Partition function of an Ising spin glass on a wheel of 7 spokes

Spins σ = ±1 on sites a to h have H = −ΣJσσ′ over 14 bonds.
J = 1: ac, af, ag, de
J = −1: ab, ad, ae, ef, fg
J = 3: bc, bh, gh
J = −3: ah, cd
Bound ln Z at kT = 3.

Bounds are rounded outwards (lower ones down, upper ones up), and the gaps between them come from the printed numbers.

As a trial state, keep only the tree af, ah, bc, bh, cd, ef, gh. Correlations multiply along it, with t₁ = tanh(1/3) = 0.3215 and t₃ = tanh(1) = 0.7616, so the other bonds' J⟨σσ⟩ are: ab via h, t₃²; ac via hb, −t₃³; ad via hbc, −t₃⁴; ae via f, t₁²; ag via h, −t₃²; de via cbhaf, −t₁²t₃⁴; fg via ah, t₁t₃². Gibbs–Bogoliubov adds (t₁² + t₁t₃² − t₃³ − t₃⁴ − t₁²t₃⁴)/T to 8 ln 2 + 2 ln cosh(1/3) + 5 ln cosh(1), so ln Z ≥ 7.648. Retuning the tree's correlations gives 7.730, with af moving most, to 0.55.

If a random tree contains each bond with probability ρ, then H is the mean of tree models with couplings J/ρ, and convexity bounds ln Z from above. With the two trees
ac, ae, ag, bh, cd, ef, gh
ab, ad, af, ah, bc, de, fg
equally likely, ln Z ≤ 8 ln 2 + (9/2) ln cosh(2/3) + (5/2) ln cosh(2) ≤ 9.792. Weighting all spanning trees by Π|J| makes ρ = |J| times the effective resistance: it runs from about 0.26 on ab to about 0.75 on cd. The unrounded values give 9.533.

Any n sites can hold Σρ ≤ n − 1, and within that limit the best ρ evens out |J|/ρ. Taking the densest part each time, and then contracting it, gives the bonds among a, b, c, d, g, h, with Σ|J| = 19 for five tree bonds; then ae, af, de, ef, fg, with Σ|J| = 5 for two tree bonds. So ln Z ≤ 8 ln 2 + 5 ln cosh(19/15) + 2 ln cosh(5/6) ≤ 9.422, whatever the signs.

Splitting Z by the relative signs of some spins merges them into one, which feels the sum of their fields. Each line bounds one branch's ln Z with its own best ρ, after any constant ΣJσσ′/T among the merged spins.
a = g: field −b + c − d − e; 1/3 + 7 ln 2 + 4 ln cosh(1) + ln cosh(2/3) + ln cosh(1/3) ≤ 7.1826
a = −g: field −b + c − d − e + 2f − 6h; −1/3 + 7 ln 2 + ln cosh(2) + 3 ln cosh(4/3) + 2 ln cosh(5/6) ≤ 8.5922
a = g = b: field 4c − d − e + 3h; 6 ln 2 + 2 ln cosh(4/3) + ln cosh(1) + ln cosh(2/3) + ln cosh(1/3) ≤ 6.2695
a = g = −b: field −2c − d − e − 3h; 2/3 + 6 ln 2 + 3 ln cosh(1) + ln cosh(2/3) + ln cosh(1/3) ≤ 6.3890
a = −g = b: field 4c − d − e + 2f − 3h; −2/3 + 6 ln 2 + 2 ln cosh(4/3) + ln cosh(1) + 2 ln cosh(5/6) ≤ 5.9672
a = −g = −b: field −2c − d − e + 2f − 9h; 6 ln 2 + ln cosh(3) + 2 ln cosh(1) + 2 ln cosh(5/6) ≤ 7.9622
a = g = b = d: field c + 3h; −1/3 + 5 ln 2 + ln cosh(1) + 2 ln cosh(1/3) ≤ 3.676
a = g = b = −d: field 7c − 2e + 3h; 1/3 + 5 ln 2 + ln cosh(7/3) + ln cosh(1) + ln cosh(2/3) + ln cosh(1/3) ≤ 6.145
a = g = −b = d: field −5c − 3h; 1/3 + 5 ln 2 + ln cosh(5/3) + ln cosh(1) + ln cosh(1/3) ≤ 5.296
a = g = −b = −d: field c − 2e − 3h; 1 + 5 ln 2 + ln cosh(1) + ln cosh(2/3) + 2 ln cosh(1/3) ≤ 5.217
a = −g = b = d: field c + 2f − 3h; −1 + 5 ln 2 + ln cosh(1) + ln cosh(2/3) + 2 ln cosh(1/3) ≤ 3.217
a = −g = b = −d: field 7c − 2e + 2f − 3h; −1/3 + 5 ln 2 + ln cosh(7/3) + ln cosh(1) + 2 ln cosh(5/6) ≤ 5.843
a = −g = −b = d: field −5c + 2f − 9h; −1/3 + 5 ln 2 + ln cosh(3) + ln cosh(5/3) + ln cosh(2/3) + ln cosh(1/3) ≤ 6.713
a = −g = −b = −d: field c − 2e + 2f − 9h; 1/3 + 5 ln 2 + ln cosh(3) + 2 ln cosh(5/6) + ln cosh(1/3) ≤ 6.790
The table sums Z over these branches and those of further splits, giving each its own retuned tree for the lower bound. The spins are picked greedily for the upper bound, in an untimed search. Gaps are relative to ln Z − 8 ln 2, which by enumeration is 2.429.
spins merged | ln Z ≥ | ln Z ≤ | gap | time
ag | 7.836 | 8.811 | 40% | 0.06 s
agb | 7.894 | 8.386 | 20% | 0.1 s
agbd | 7.967 | 7.997 | 1.2% | 0.05 s
agbde | 7.974 | 7.975 | 0.041% | 0.03 s

Of seven rings of 3 bonds, abc, afg and agh are frustrated; of seven rings of 4 bonds, abcd, abhg, acbh and aefg are frustrated. Enumeration gives the levels −16 (×4), −14 (×8), −12 (×4), −10 (×14), … and ln Z = 7.974. Bethe's choice ρ = 1 gives 8.205, which the bounds already show to be too high. At other temperatures, without branching, ln Z is bounded as follows.
T | tree ≥ | exact | reweighted ≤
12 | 5.70 | 5.73 | 5.84
6 | 6.16 | 6.25 | 6.66
3/2 | 12.22 | 12.58 | 16.80
3/4 | 22.72 | 22.86 | 32.70